Gap of a valence-bond solid of spin 3

An infinite chain repeats the sites A, B, of spins 3, 3. H = Σhᵢ has P(4) + 3P(5) + 3P(6) on AB and 2P(4) + 3P(5) + P(6) on BA, where P(J) projects two neighbours on total spin J. Bound the bulk gap Δ.

All bounds are rounded outwards (lower ones down, upper ones up). The percentage width comes from the printed bounds, as does the percentage after “at least”, which is rounded down.

The ground state Ω has n = 3, 3 spin-½ singlets on AB, BA, which caps J at 3, 3, and is unique by the AKLT argument. With x = Sᵢ·Sᵢ₊₁:
AB: J = 0, 1, 2, 3, 4, 5, 6 has x = −12, −11, −9, −6, −2, 3, 9, so h = (x + 12)(x + 11)(x + 9)(x + 6)(4x² − 70x + 339)/1247400
BA: J = 0, 1, 2, 3, 4, 5, 6 has x = −12, −11, −9, −6, −2, 3, 9, so h = (x + 12)(x + 11)(x + 9)(x + 6)(38x² − 533x + 1752)/3742200

Upper bounds. The single mode ΣuᵢSᵢᶻΩ is orthogonal to Ω. Sᵢᶻ raises a bond's total spin J by at most 1, so the bond costs K|uᵢ − uᵢ₊₁|², with K the product of the top J's probability, the mean squared matrix element and the first penalty. Correlations are ⟨SᵢᶻSⱼᶻ⟩ = (Sᵢ+1)(Sⱼ+1)/3 times −n/(n+2) for each bond between.
bond | J: probability | squared element | K | −n/(n+2)
AB | 0: 1/7, 1: 12/35, 2: 12/35, 3: 6/35 | 3 → 4: 11/7 | 66/245 | −3/5
BA | 0: 1/7, 1: 12/35, 2: 12/35, 3: 6/35 | 3 → 4: 11/7 | 132/245 | −3/5
For uᵢ = (−1)ⁱ a cell has energy 792/245 and squared norm 40, so Δ ≤ 99/1225. Optimizing a plane wave that alters Ω's matrix-product tensors on 1, 2 sites (24, 152 parameters, 0.08 s) gives Δ ≤ 0.0714, 0.0450 at a phase per cell of 0. On 1 site, waves with Sᶻ = 0, 1, 2 give 0.0714, 0.0714, 0.214.

On three sites the penalized spins of the two bonds overlap by 6j symbols. The lowest sectors of h₁ + h₂ with several states in which both bonds can be penalized:
sites | total spin | bond spins | overlaps | least nonzero level
ABA | 1 | 4 × 4 | [[3/14]] | 98E² − 294E + 187 = 0, E = (21 − √67)/14
ABA | 2 | 4,5 × 4,5 | [[1/2,1/7], [1/7,1/42]] | 19208E⁴ − 172872E³ + 543802E² − 675906E + 245025 = 0, E = 0.6021
ABA | 3 | 4,5,6 × 4,5,6 | [[97/154,17√11/154,3√13/154], [17√11/154,3/28,√143/924], [3√13/154,√143/924,1/924]] | 0.2582
ABA | 4 | 4,5,6 × 4,5,6 | [[9/22,13√429/462,√195/66], [13√429/462,23/84,√55/132], [√195/66,√55/132,1/132]] | 0.05470
ABA | 5 | 4,5,6 × 4,5,6 | [[−23/154,2√11/11,3√10/22], [2√11/11,1/2,√110/66], [3√10/22,√110/66,1/33]] | 0.5469
ABA | 6 | 4,5,6 × 4,5,6 | [[−13/22,1/√22,3√6/11], [1/√22,2/3,2√33/33], [3√6/11,2√33/33,1/11]] | 242E⁴ − 3146E³ + 14106E² − 25687E + 16212 = 0, E = 1.522
BAB has the same least levels as ABA.
Over all sectors, listed or not, the nonzero levels are at least 0.0546 on ABA and BAB. As H² ≥ Σ(hᵢ + hᵢ₊₁)² − Σhᵢ², and h² is at most its largest weight times h, H² ≥ γH holds with γ, set by AB, equal to 0.0546 + 0.0546 − 3, which is not positive.

Lower bounds. Let εₘ be the least nonzero level of m consecutive terms with open ends. Terms more than 1 apart commute, so their products are ≥ 0, and ‖h‖ ≤ 3. Squaring the block and adding its translates, as Knabe did, then gives Δ ≥ (mεₘ − 3)/(m − 1), which no length below makes positive. More flexibly, a semidefinite program makes Σᵢⱼhᵢhⱼ/(m − |i − j|) − γΣhᵢ/m + Y⊗1 − 1⊗Y ≥ 0 on the block, where Y acts on the excited states of m − 1 terms, within each total spin. Over all translates Y cancels and only distant products are missing, so H² ≥ γH and Δ ≥ γ.
m | largest matrix | εₘ ≥ | its total spin and sites | unknowns in Y | γ | seconds
2 | 7 | 0.0546 | 4, ABA | 6 | fails (≈ −1.8) | 0.06
3 | 33 | 0.0496 | 2, BABA | 180 | fails (≈ −0.19) | 0.4
4 | 189 | 0.0500 | 4, ABABA | 5786 | 0.0254 | 46

What mattered at m = 4. Each version of that inequality is limited by a worst block state (uncertified), whose products at distance 0, 1, … add up to about the best γ, in units of its energy. With Y = 0 it has 17, 33, 33, 17% of its energy on successive terms (averaged over degenerate states), whereas Y forces equal shares, on average over where the block starts.
version | % of its energy in the leading parts of h | products by distance | γ
Y = 0 | AB(4): 48, BA(4): 31, AB(5): 10, BA(5): 9, the rest: 2 | 1.718, −2.407, 0.324, 0.005 | none
no products beyond distance 1 | AB(4): 38, BA(4): 30, AB(5): 17, BA(5): 13, the rest: 2 | 1.919, −2.526 | none
full | AB(4): 56, BA(4): 29, AB(5): 7, BA(5): 7, the rest: 1 | 1.5869, −1.8775, 0.3106, 0.0054 | 0.0254

So 0.0254 ≤ Δ ≤ 0.0450, a width of 44% of the upper bound. The bound from the best explicit u above is too high by at least 79%.